A ground-state bootstrap for the Ising chain with a Dzyaloshinskii–Moriya term

Each site n ∈ ℤ has a spin ½, with Pauli matrices Xₙ, Yₙ, Zₙ, and

H = Σₙ [−XₙXₙ₊₁ + 0.5 ZₙXₙ₊₁ − 0.5 XₙZₙ₊₁ − 2 Zₙ].

Without a trial state, bound ⟨Zₙ⟩ and the energy per site, e, in every translation-invariant ground state.

Bounds are rounded outwards (lower ones down, upper ones up). Widths and percentages come from the printed bounds.

A ground state is stationary and no local operator A can lower its energy, so ⟨[H, A]⟩ = 0 and ⟨A†[H, A]⟩ ≥ 0. Here

[H, Xₙ] = 2i(−2Yₙ − 0.5Xₙ₋₁Yₙ + 0.5YₙXₙ₊₁),
[H, Yₙ] = 2i(2Xₙ + 0.5Xₙ₋₁Xₙ − Xₙ₋₁Zₙ + 0.5Zₙ₋₁Zₙ − 0.5XₙXₙ₊₁ − ZₙXₙ₊₁ − 0.5ZₙZₙ₊₁),
[H, Zₙ] = 2i(Xₙ₋₁Yₙ − 0.5Zₙ₋₁Yₙ + YₙXₙ₊₁ + 0.5YₙZₙ₊₁).

A semidefinite program over locally translation-invariant density matrices on three spins gives only ⟨Zₙ⟩ ≥ −1. Each line adds one equation, or the real part of one inequality, rescaled and with its strings translated to the origin. It was picked for its gain and brevity, from up to 12 violated ones tried at that step. Its value at the previous optimum and the program's new bound follow. Any last steps that gained almost nothing are left out.
- A = 2X₁X₂ + iX₁Y₂: ⟨40Z₁ + 4X₁X₂ + 11X₁Z₂ − 9Z₁X₂ − 16Z₁Z₂ − 4X₁Z₂Z₃⟩ ≥ 16 (was −56.00), and now ⟨Zₙ⟩ ≥ −0.039.
- A = 2X₁ + 2iY₁ + X₁Z₂: ⟨10Z₁ + 10X₁X₂ + 7X₁Z₂ + 4Y₁Y₂ − 6Z₁X₂ + 8Z₁Z₂ − 2X₁Z₃ + 2X₁Z₂Z₃⟩ ≥ 16 (was −1.54), and now ⟨Zₙ⟩ ≥ 0.418.
- A = X₁ + iY₁: ⟨8Z₁ + 4X₁X₂ + 3X₁Z₂ − 3Z₁X₂⟩ ≥ 8 (was 7.37), and now ⟨Zₙ⟩ ≥ 0.624.
- A = 2X₁X₂ + iX₁Y₂ + iY₁X₂: ⟨32Z₁ + 4X₁X₂ + 6X₁Z₂ − 2Y₁Y₂ − 6Z₁X₂ − 16Z₁Z₂ + X₁Z₃ − Z₁X₃ − 2X₁Z₂Z₃ + 2Z₁Z₂X₃⟩ ≥ 16 (was 13.82), and now ⟨Zₙ⟩ ≥ 0.732.

Starting afresh from ⟨Zₙ⟩ ≤ 1:
- A = X₁Y₂: ⟨X₁ − 2Z₁ + 4X₁X₂ − 4Y₁Y₂ − X₁X₂X₃ − X₁Y₂Y₃ − 2X₁Z₂X₃ − X₁Z₂Z₃⟩ = 0 (was −2.00), and now ⟨Zₙ⟩ ≤ 0.964.
- A = Z₁Y₂: ⟨Z₁ + 4Z₁X₂ + 2X₁Y₂Y₃ − Z₁X₂X₃ − Z₁Y₂Y₃ − 2Z₁Z₂X₃ − Z₁Z₂Z₃⟩ = 0 (was −0.08), and now ⟨Zₙ⟩ ≤ 0.961.
- A = Y₁Z₂: ⟨Z₁ − 4X₁Z₂ − X₁X₂Z₃ + 2X₁Z₂Z₃ − 2Y₁Y₂X₃ − Y₁Y₂Z₃ − Z₁Z₂Z₃⟩ = 0 (was −0.14), and now ⟨Zₙ⟩ ≤ 0.954.

Starting afresh from e ≤ 2.155:
- A = X₁X₂ + iY₁X₂: ⟨16Z₁ + 4X₁X₂ + 3X₁Z₂ − 5Z₁X₂ − 8Z₁Z₂ + 2Z₁Z₂X₃⟩ ≥ 8 (was −23.19), and now e ≤ 0.139.
- A = 2X₂ + 2iY₂ + Z₁X₂: ⟨10Z₁ + 10X₁X₂ + 6X₁Z₂ + 4Y₁Y₂ − 7Z₁X₂ + 8Z₁Z₂ + 2Z₁X₃ − 2Z₁Z₂X₃⟩ ≥ 16 (was −9.79), and now e ≤ −1.722.
- A = X₁Y₂: ⟨X₁ − 2Z₁ + 4X₁X₂ − 4Y₁Y₂ − X₁X₂X₃ − X₁Y₂Y₃ − 2X₁Z₂X₃ − X₁Z₂Z₃⟩ = 0 (was −2.75), and now e ≤ −1.745.

The state may be averaged over complex conjugation and over the Pauli strings that commute with H, which settles many equations. With the remaining ones that fit the window (for single strings A within it), and the inequalities of all A on k adjacent spins, the bounds are as follows. Widths are those of e, relative to the estimate |e| ≈ 2.1271 from the trial state below.

spins | k | equations | ⟨Zₙ⟩ | e | width / |e| | time
3 | 2 | 6 | 0.845 to 0.953 | −2.155 to −2.062 | 4.4% | 0.1 s
4 | 3 | 22 | 0.922 to 0.939 | −2.136 to −2.124 | 0.56% | 1 s
5 | 3 | 93 | 0.9285 to 0.9362 | −2.1302 to −2.1263 | 0.18% | 2 s
6 | 3 | 376 | 0.9314 to 0.9352 | −2.1283 to −2.1267 | 0.075% | 47 s

A matrix-product state of bond dimension 16 has ⟨Zₙ⟩ = 0.9342 and proves e ≤ −2.1271. On five spins:

conditions | ⟨Zₙ⟩
equations only | −0.941 to 0.938
equations, k = 1 | 0.809 to 0.938
equations, k = 2 | 0.884 to 0.938
equations, k = 3 | 0.9285 to 0.9362
e ≤ −2.1271 only | 0.904 to 0.950
equations, k = 3, e ≤ −2.1271 | 0.9285 to 0.9348

The interval from commutators, of width 0.0077, is 6.0 times narrower than the one from the trial energy, of width 0.046. On five spins positivity alone gives e ≥ −2.1302, and commutators add nothing to these digits. Without a trial state, the best bounds are 0.9314 ≤ ⟨Zₙ⟩ ≤ 0.9352 and −2.1283 ≤ e ≤ −2.1267. They come from the first table's row for six spins. The programs' certificates are not printed.